Ground-state bootstrap of two planar rotors with ferromagnetic coupling

The angles φⱼ have period 2π, and nⱼ = −i ∂/∂φⱼ has no cut-off. H = n₁² + n₂² + V, with
  V = −2 cos φ₁ − 2 cos φ₂ − 2 cos(φ₁ − φ₂) − 6 cos 3φ₁ − cos 3φ₂.
Bound the ground energy E₀ on both sides.

Bounds, including derived ones, are rounded outwards (lower ones down, upper ones up). Gaps and growth factors come from the printed numbers, and keep two significant digits.

The ground state is invariant under (φ₁, φ₂) → (−φ₁, −φ₂). For an angle θ, write i[H, θ] = 2κm with [θ, m] = i, and V′ = i[m, V]. The stationarity of m sin tθ is the recursion 2κt⟨m cos tθ m⟩ = ⟨V′ sin tθ⟩ − ½κt³⟨cos tθ⟩. For instance, at t = 1:
  θ = 3φ₁: κ = 9, m = (1/3)n₁, V′ = (2 sin φ₁ + 2 sin(φ₁ − φ₂) + 18 sin 3φ₁)/3
    ⟨m cos θ m⟩ = (18 + 2⟨cos 2φ₁⟩ − 27⟨cos 3φ₁⟩ + 2⟨cos(2φ₁ + φ₂)⟩ − 2⟨cos 4φ₁⟩ − 2⟨cos(4φ₁ − φ₂)⟩ − 18⟨cos 6φ₁⟩)/108
  θ = φ₁: κ = 1, m = n₁, V′ = 2 sin φ₁ + 2 sin(φ₁ − φ₂) + 18 sin 3φ₁
    ⟨m cos θ m⟩ = 0.5 − 0.25⟨cos φ₁⟩ + 0.5⟨cos φ₂⟩ + 4⟨cos 2φ₁⟩ − 0.5⟨cos(2φ₁ − φ₂)⟩ − 4.5⟨cos 4φ₁⟩
  θ = φ₁ − φ₂: κ = 2, m = 0.5n₁ − 0.5n₂, V′ = sin φ₁ − sin φ₂ + 2 sin(φ₁ − φ₂) + 9 sin 3φ₁ − 1.5 sin 3φ₂
    ⟨m cos θ m⟩ = (4 + 2⟨cos φ₁⟩ + 2⟨cos φ₂⟩ − 4⟨cos(φ₁ − φ₂)⟩ + 18⟨cos(2φ₁ + φ₂)⟩ − 2⟨cos(2φ₁ − φ₂)⟩ + 3⟨cos(φ₁ + 2φ₂)⟩ − 2⟨cos(φ₁ − 2φ₂)⟩ − 4⟨cos(2φ₁ − 2φ₂)⟩ − 18⟨cos(4φ₁ − φ₂)⟩ − 3⟨cos(φ₁ − 4φ₂)⟩)/16

For a real periodic F, H is the local energy ε = (H exp F)/exp F plus a positive form in the operators ∂ⱼ − ∂ⱼF. Take
  F = 0.8 cos φ₁ + 1.57 cos φ₂ + 0.16 cos(φ₁ − φ₂) + 0.39 cos 3φ₁ + 0.04 cos 3φ₂
  ∂₁F = −0.8 sin φ₁ − 0.16 sin(φ₁ − φ₂) − 1.17 sin 3φ₁
  ∂₂F = −1.57 sin φ₂ + 0.16 sin(φ₁ − φ₂) − 0.12 sin 3φ₂
  ε = −2.2697 − 1.4512 cos φ₁ − 0.558 cos φ₂ − 0.616 cos 2φ₁ − 1.68 cos(φ₁ − φ₂) + 1.04405 cos 2φ₂ − 2.49 cos 3φ₁ − 0.1872 cos(2φ₁ + φ₂) + 0.128 cos(2φ₁ − φ₂) − 0.0192 cos(φ₁ + 2φ₂) + 0.2512 cos(φ₁ − 2φ₂) − 0.64 cos 3φ₂ + 0.936 cos 4φ₁ + 0.0256 cos(2φ₁ − 2φ₂) + 0.1884 cos 4φ₂ + 0.1872 cos(4φ₁ − φ₂) + 0.0192 cos(φ₁ − 4φ₂) + 0.68445 cos 6φ₁ + 0.0072 cos 6φ₂
A sum of squares proves ε ≥ −6.88, so E₀ ≥ −6.88.

At level L, an operator O combines products of up to L of V's exponentials, and of up to L − 1 with one nⱼ. Every state has ⟨O†O⟩ ≥ 0, and the ground state is stationary and has ⟨O†[H, O]⟩ ≥ 0 too. The least and greatest ⟨H⟩ that they allow bound E₀, by exactly checked semidefinite duals. The gap is from the lower bound to the best trial energy, relative to the energy gained from V, −E₀ ≈ 6.13.

L | operators | lower, from ⟨O†O⟩ alone | lower | upper | gap | seconds
1 | 13 | −6.94 | −6.71 | none | 0.094 | 0.09
2 | 73 | −6.1336 | −6.13225 | −0.56 | 3.3×10⁻⁵ | 6

Trial states give E₀ ≤ −6.1227 (a product state) and E₀ ≤ −6.13205 (all |nⱼ| ≤ 15). With constraints left out at level 2:

restriction | lower | distance from the best trial energy grows by
only multiples of one term's angle | −6.1337 | ×8.3
⟨O†[H, O]⟩ ≥ 0 only at level 1, stationarity kept | −6.1332 | ×5.8
no product of two exponentials | −6.157 | ×120
no new operator uses 3φ₂ | −6.1333 | ×6.3
no new operator uses φ₂ | −6.1332 | ×5.8

The constraints bound other means too. The last two columns are uncertified.

mean of | certified at level 2, with ⟨H⟩ ≤ the trial energy | an optimum of ⟨O†O⟩ ≥ 0 at level 1 | product state
cos(φ₁ − φ₂) | [0.81035, 0.81135] | 0.82 | 0.80
cos φ₁ | [0.9359, 0.9374] | 0.87 | 0.94
cos φ₂ | [0.85506, 0.85565] | 0.80 | 0.86
cos 3φ₁ | [0.5781, 0.5793] | 0.63 | 0.58
cos 3φ₂ | [0.28452, 0.28487] | 0.42 | 0.29
n₁² | [2.006, 2.017] | 1.56 | 2.02
n₁n₂ | [−0.07274, −0.07186] | −0.061 | 0 within 10⁻⁴
n₂² | [0.8185, 0.8210] | 0.69 | 0.82

O = −0.1 sin φ₁ − sin φ₂ + 0.1 sin 3φ₂ has zero mean, ⟨O[H, O]⟩ ≤ 0.627 and ⟨O²⟩ ≥ 0.19, so E₁ − E₀ ≤ 3.300 (diagonalization gives 3.067). Second-order perturbation theory gives −7.056, which is provably too low. The harmonic approximation min V + ½Σω, with min V ≈ −13 and ω ≈ 5.08, 10.78, gives −5.07, which is provably too high.